A Landau-level droplet of six spin-polarized fermions at L = 39 with V₁, V₃ and V₅ repulsion: bounds from smaller clusters

Six spin-polarized fermions in the plane are restricted to one Landau level, with orbitals of angular momentum 0, 1, 2, … and total angular momentum L = 39, which leaves 532 states. A pair of relative angular momentum m (odd) has the energy V_m = 1 at m = 1, 0.5 at m = 3, 0.25 at m = 5 and 0 beyond. Bound the least interaction energy E.

Bounds are rounded outwards (lower ones down, upper ones up), the certificate's constant down, and the first term of each S(x) up. Gaps come from the printed numbers.

The energy is Σ V_m n_m, where n_m ≥ 0 is the mean number of pairs with that m, so conditions on the n_m bound it from below. The m of the 15 pairs sum to 6/2 times the part of L that isn't in the centre of mass, so Σ m n_m ≤ 6·39/2 = 117, a mean m ≤ 39/5. That allows n₇ = 15, so it gives only E ≥ 0.

The guiding-centre structure factor at wave number √x is a mean square. Averaged over directions, that says S(x) = 3 exp(x/2) + Σ n_m L_m(x) ≥ 0, with Laguerre's L_m. With the first term rounded up, that optimum has S(0.5) ≈ 3.86 + 15·(−0.518) ≈ −3.9. Imposing it at 19 points up to x = 5 gives 2.22, at n₁ ≈ 1.77, n₃ ≈ 0.910, n₇ ≈ 9.48, n₁₅ ≈ 1.09 and n₁₇ ≈ 1.75 (rounded afterwards). The rounded certificate is V_m ≥ 0.7199 − 0.0479 m + 0.0197 L_m(0.4) + 0.693 L_m(0.5) + 0.0102 L_m(4) for m = 1, 3, …, 39, so E ≥ 15·0.7199 − 0.0479·117 − 0.0197·3.67 − 0.693·3.86 − 0.0102·22.17 ≥ 2.22.

Clusters give another bound. Let e_k(M) be the least energy of k particles with angular momentum M. Any k of the six have the same energy per pair as the whole, and a mean internal M ≤ 39(k − 1)/5, so the lower convex hull of e_k over all M ≤ 39 bounds that energy. Only M near the mean are listed, but the hull also takes in the others, bounded by diagonalization or by the hull for k − 1.
k = 3, mean M ≤ 78/5: for M = 11 to 20, e₃ ≥ 0.812, 0.4657, 0.4657, 0.4657, 0.1751, 0.1751, 0.1751, 0.0368, 0.0368, 0.0368. The hull rests on M = 15 and 18, so E ≥ (15/3)·[(4/5)·0.1751 + (1/5)·0.0368] ≥ 0.73.
k = 4, mean M ≤ 117/5: for M = 19 to 28, e₄ ≥ 1.3793, 1.2981, 1.1663, 0.8864, 0.8864, 0.8183, 0.8183, 0.5164, 0.5164, 0.5011. The hull rests on M = 22 and 26, so E ≥ (15/6)·[(13/20)·0.8864 + (7/20)·0.5164] ≥ 1.89.
k = 5, mean M ≤ 156/5: for M = 27 to 36, e₅ ≥ 2.4544, 2.2826, 2.1732, 1.9349, 1.9266, 1.8812, 1.7071, 1.5737, 1.4333, 1.4333. The hull rests on M = 30 and 35, so E ≥ (15/10)·[(19/25)·1.9349 + (6/25)·1.4333] ≥ 2.72.

From above, the best single configuration, in the orbitals 4, 5, 6, 7, 8, 9, has n₁, n₃, …, n₁₅ ≈ 2.26, 1.99, 1.68, 1.68, 2.12, 2.20, 1.75, 0.96 and, from all its unrounded n_m, E ≤ 3.68. Diagonalization gives 0.87, 3.85, 1.73, 1.85, 2.00, 1.68, 1.18, 0.80 and E ≤ 3.23.
bound | largest matrix | E ≥ | gap/3.23 | time
pairs | 1 | 0.00 | 100% | –
pairs and S(x) | 1 | 2.22 | 31% | 20 ms
k = 3 | 33 | 0.73 | 77% | 10 ms
k = 4 | 185 | 1.89 | 41% | 30 ms
k = 5 | 603 | 2.72 | 16% | 0.2 s

For L = 36 to 41, the best of these methods, rerun at each L, put E in [3.13, 3.68], [2.98, 3.49], [2.84, 3.46], [2.72, 3.23], [2.60, 3.11], [2.48, 2.99].